3-state Potts model on the hyperoctagon lattice, with J₁, J₂, J₃ and J₄

The infinite hyperoctagon lattice has sites (1,0,−1), (0,0,0), (−1,1,0), (0,−1,1), repeated with periods (2,2,2), (2,−2,2) and (−2,2,2), with metric R² = x² + y² + z². Each site has one of 3 colours s, and H = Σ J δ(sᵢ, sⱼ), counting each pair once, with couplings labelled by symmetry class.

class | R² | example | pairs per site
1 | 2 | (0,0,0) to (−1,1,0) | 3/2
2 | 6 | (2,1,−1) to (0,0,0) | 3
3 | 10 | (0,0,0) to (3,1,0) | 3
4 | 12 | (0,0,0) to (−2,2,2) | 3

Bound the ground-state energy per site, E₀, for (J₁, J₂, J₃, J₄) = (6, 2, 1, 2), (12, 3, 5, 1) and (5, 1, −2, −1).

With spatial averages P = ⟨δ(sᵢ, sⱼ)⟩, the energy per site is E = (3/2)J₁P₁ + 3J₂P₂ + 3J₃P₃ + 3J₄P₄. An inequality that holds in every state of a small cluster can be averaged over all the cluster's symmetry images. That makes it a linear constraint on these moments in any configuration, periodic or not. Below, a, b, c, … are the values on a cluster's sites, in order, and brackets give the classes of their pairs. Each step adds a constraint that the last optimum violates, and minimizes E again. The steps were picked from a wider search, with the final certificate known.

For (6, 2, 1, 2), E = 9P₁ + 6P₂ + 3P₃ + 6P₄. Term by term, E ≥ 0 at the moments (P₁, P₂, P₃, P₄) = (0, 0, 0, 0).
On the tetrahedron a (1,0,−1), b (0,0,0), c (−1,1,0), d (−1,2,1) [ab, bc, cd in class 1; ac, bd in 2; ad in 4], unit weights give ⟨Σ N²⟩ = 4 + 6P₁ + 4P₂ + 2P₄ ≥ 4+1+1, or L₁ = −1 + 3P₁ + 2P₂ + P₄ ≥ 0. Here N is the total weight of the sites of one colour, and 3 integers with a given sum have the least Σ N² when as equal as possible. It was −1 at the last optimum; now linear programming gives E ≥ 3 at (0, 1/2, 0, 0).
On the 5-site cluster a (1,0,−1), b (−2,1,−1), c (0,0,0), d (0,−1,1), e (−1,2,1), with [ab] for δ(a, b), add these lines, whose means follow the arrows:
  2([ac] + [cd]) → 4P₁
  2[ad] + [bc] + [be] + [ce] → 5P₂
  2([ab] + [de]) → 4P₃
  2([ae] + [bd]) → 4P₄
Over 3⁵ states the least sum is 3, so L₂ = −3 + 4P₁ + 5P₂ + 4P₃ + 4P₄ ≥ 0. It was −1/2; now E ≥ 27/8 at (0, 1/2, 1/8, 0).
On a (1,0,−1), b (2,1,−1), c (0,0,0), d (−1,1,0), e (0,−1,1), add:
  2([ab] + [ac] + [cd] + [ce]) → 8P₁
  2[bc] + [ad] + [ae] + [de] → 5P₂
  2[bd] → 2P₃
  2[be] → 2P₄
Over 3⁵ states the least sum is 3, so L₃ = −3 + 8P₁ + 5P₂ + 2P₃ + 2P₄ ≥ 0. It was −1/4; now E ≥ 18/5 at (0, 3/5, 0, 0).
On a (1,0,−1), b (−2,1,−1), c (0,0,0), d (−1,1,0), e (0,−1,1), f (−1,2,1), add:
  2([ac] + [bd] + [cd] + [ce] + [df]) → 10P₁
  [ad] + [ae] + [bc] + [bf] + [cf] + [de] → 6P₂
  2([ab] + [ef]) → 4P₃
  2([af] + [be]) → 4P₄
Over 3⁶ states the least sum is 4, so L₄ = −2 + 5P₁ + 3P₂ + 2P₃ + 2P₄ ≥ 0. It was −1/5; now E ≥ 11/3 at (1/9, 1/3, 2/9, 0).
The certificate is E − 11/3 = (5/6)L₁ + (1/6)L₂ + (7/6)L₄ + (13/6)P₄, in which no term is negative. From above, a search of periodic cells suggests colour 1 where 3x + 2z ≡ 0, 3, 4, 7 mod 12; colour 2 for 2, 5, 8, 11; otherwise colour 3 (24-site cell). Per cell 4 of 36, 24 of 72, 16 of 72 and 0 of 72 pairs are alike, which matches the optimum, so E₀ = 11/3.
Relative to the ordering energy (a uniformly random configuration’s energy minus this one’s), 8 − 11/3 = 13/3, the gap went 85%, 15%, 6.7%, 1.5%, 0, and dropping one constraint reopens it to 3.8% (L₂) or 1.5% (L₄). Dropping just L₁ costs nothing. For general couplings the multipliers are (12J₂ − J₁ − 13J₃)/6 on L₁, (6J₂ + J₃ − 2J₁)/6 on L₂, (4J₁ − 12J₂ + 7J₃)/6 on L₄ and (J₁ − 12J₂ − 5J₃ + 18J₄)/6 on P₄. Varying J₄ alone, the proof holds for J₄ ≥ 23/18.

For (12, 3, 5, 1), E = 18P₁ + 9P₂ + 15P₃ + 3P₄. With L₁ to L₄, E ≥ 24/5 at (0, 1/5, 0, 1).
On the tetrahedron a (1,0,−1), b (2,1,−1), c (0,0,0), d (−1,1,0) [ab, ac, cd in 1; ad, bc in 2; bd in 3], unit weights give ⟨Σ N²⟩ = 4 + 6P₁ + 4P₂ + 2P₃ ≥ 4+1+1, or L₅ = −1 + 3P₁ + 2P₂ + P₃ ≥ 0. It was −3/5; now E ≥ 21/4 at (0, 1/2, 0, 1/4).
The certificate is E − 21/4 = (3/2)L₄ + (9/4)L₅ + (15/4)P₁ + (39/4)P₃. Take colour 1 at (0,0,0), (2,2,2); colour 2 at (3,1,0), (0,3,1), (1,0,3); otherwise colour 3, with periods (4,0,0), (0,4,0), (0,0,4) (8-site cell). Per cell 0 of 12, 12 of 24, 0 of 24 and 6 of 24 pairs are alike, which matches the optimum, so E₀ = 21/4.
Relative to the ordering energy, 15 − 21/4 = 39/4, the gap went 4.6%, 0, and dropping one constraint reopens it to 4.6% (L₅). Dropping just L₄ costs nothing. As P₄ = 1/4 + (1/2)L₄ − (3/4)L₅ − (1/4)P₁ − (1/4)P₃, any configuration within ε of E₀ has 1/4 − (1/3)ε ≤ P₄ ≤ 1/4 + (1/3)ε.

For (5, 1, −2, −1), E = (15/2)P₁ + 3P₂ − 6P₃ − 3P₄. With L₁ to L₅, E ≥ −9 at (0, 0, 1, 1).
On (1,−1,−2), (0,0,0), (3,1,0) [ab in 2; bc in 3; ac in 4], weights 1, 1, −1 give ⟨Σ N²⟩ = 3 + 2P₂ − 2P₃ − 2P₄ ≥ 1, or L₆ = 1 + P₂ − P₃ − P₄ ≥ 0. It was −1; now E ≥ −6 at (0, 1/3, 1, 1/3).
On the tetrahedron a (0,3,1), b (0,0,0), c (3,1,0), d (3,2,1) [cd in 1; ab, bc, da in 3], one of a = b, b = c, c ≠ d, d = a must fail. Their failure rates obey 3(1 − P₃) + (P₁) ≥ 1, or L₇ = 2 + P₁ − 3P₃ ≥ 0. It was −1; now E ≥ −5 at (0, 2/9, 2/3, 5/9).
On the centred triangle a (1,0,−1), b (0,0,0), c (−1,1,0), d (0,−1,1) [ab, bc, bd in 1; ac, ad, cd in 2], unit weights give ⟨Σ N²⟩ = 4 + 6P₁ + 6P₂ ≥ 4+1+1, or L₈ = −1 + 3P₁ + 3P₂ ≥ 0. It was −1/3, but (0, 1/3, 2/3, 2/3) still reaches −5.
On the tetrahedron a (2,1,−1), b (0,0,0), c (−1,1,0), d (0,−1,1) [bc, bd in 1; ab, cd in 2; ac in 3; ad in 4], weights −1, 1, 1, 1 give ⟨Σ N²⟩ = 4 + 4P₁ − 2P₃ − 2P₄ ≥ 1+1, or L₉ = 1 + 2P₁ − P₃ − P₄ ≥ 0. It was −1/3; now E ≥ −77/18 at (1/9, 2/9, 19/27, 14/27).
On a (1,0,−1), b (−2,1,−1), c (0,0,0), d (0,−1,1), e (−1,2,1) [ac, cd in 1; ad, bc, be, ce in 2; ab, de in 3; ae, bd in 4], weights 1, −1, 1, 1, −1 give ⟨Σ N²⟩ = 5 + 4P₁ − 4P₃ − 4P₄ ≥ 1, or L₁₀ = 1 + P₁ − P₃ − P₄ ≥ 0. It was −1/9; now E ≥ −4 at (0, 1/3, 2/3, 1/3).
On a cluster of 12 sites, optimized weights (not listed), checked on all 3¹² states, give L₁₁ = 47 + 48P₁ − P₂ − 63P₃ − 21P₄ ≥ 0. It was −7/3; now E ≥ −47/12 at (1/6, 1/6, 13/18, 4/9).
The certificate is E + 47/12 = (1/2)L₇ + (85/84)L₈ + (9/4)L₁₀ + (1/28)L₁₁. Take colour 1 at (3,1,0), (0,−1,1), (−1,2,1); colour 2 at (2,1,−1), (−1,1,0), (1,0,3); otherwise colour 3, with periods (2,2,2), (4,0,−4), (0,4,−4) (12-site cell). Per cell 3 of 18, 6 of 36, 24 of 36 and 18 of 36 pairs are alike, and the moments are (1/6, 1/6, 2/3, 1/2), so −47/12 ≤ E₀ ≤ −15/4. The gap, (1/2)·(1/6) + (1/28)·(7/3) = 1/6, comes from L₇ = 1/6 and L₁₁ = 7/3. The search did not close it.
Relative to the ordering energy, 1/2 + 15/4 = 17/4, the gap went 124%, 53%, 29%, 29%, 12%, 5.9%, 3.9%, and dropping one constraint widens it to 11% (L₈), 7.2% (L₁₀) or 5.9% (L₁₁). Dropping just L₇ costs nothing. The simpler choice of colour 1 where x + y ≡ 3 mod 4; colour 2 for 1; otherwise colour 3 (4-site cell) has moments (1/6, 1/6, 1/6, 1), so the certificate's nonzero terms are L₇ = 5/3 and L₁₁ = 70/3, and it lies (1/2)·(5/3) + (1/28)·(70/3) = 5/3 above the lower bound.

The searches whose results were kept took 0.8 s.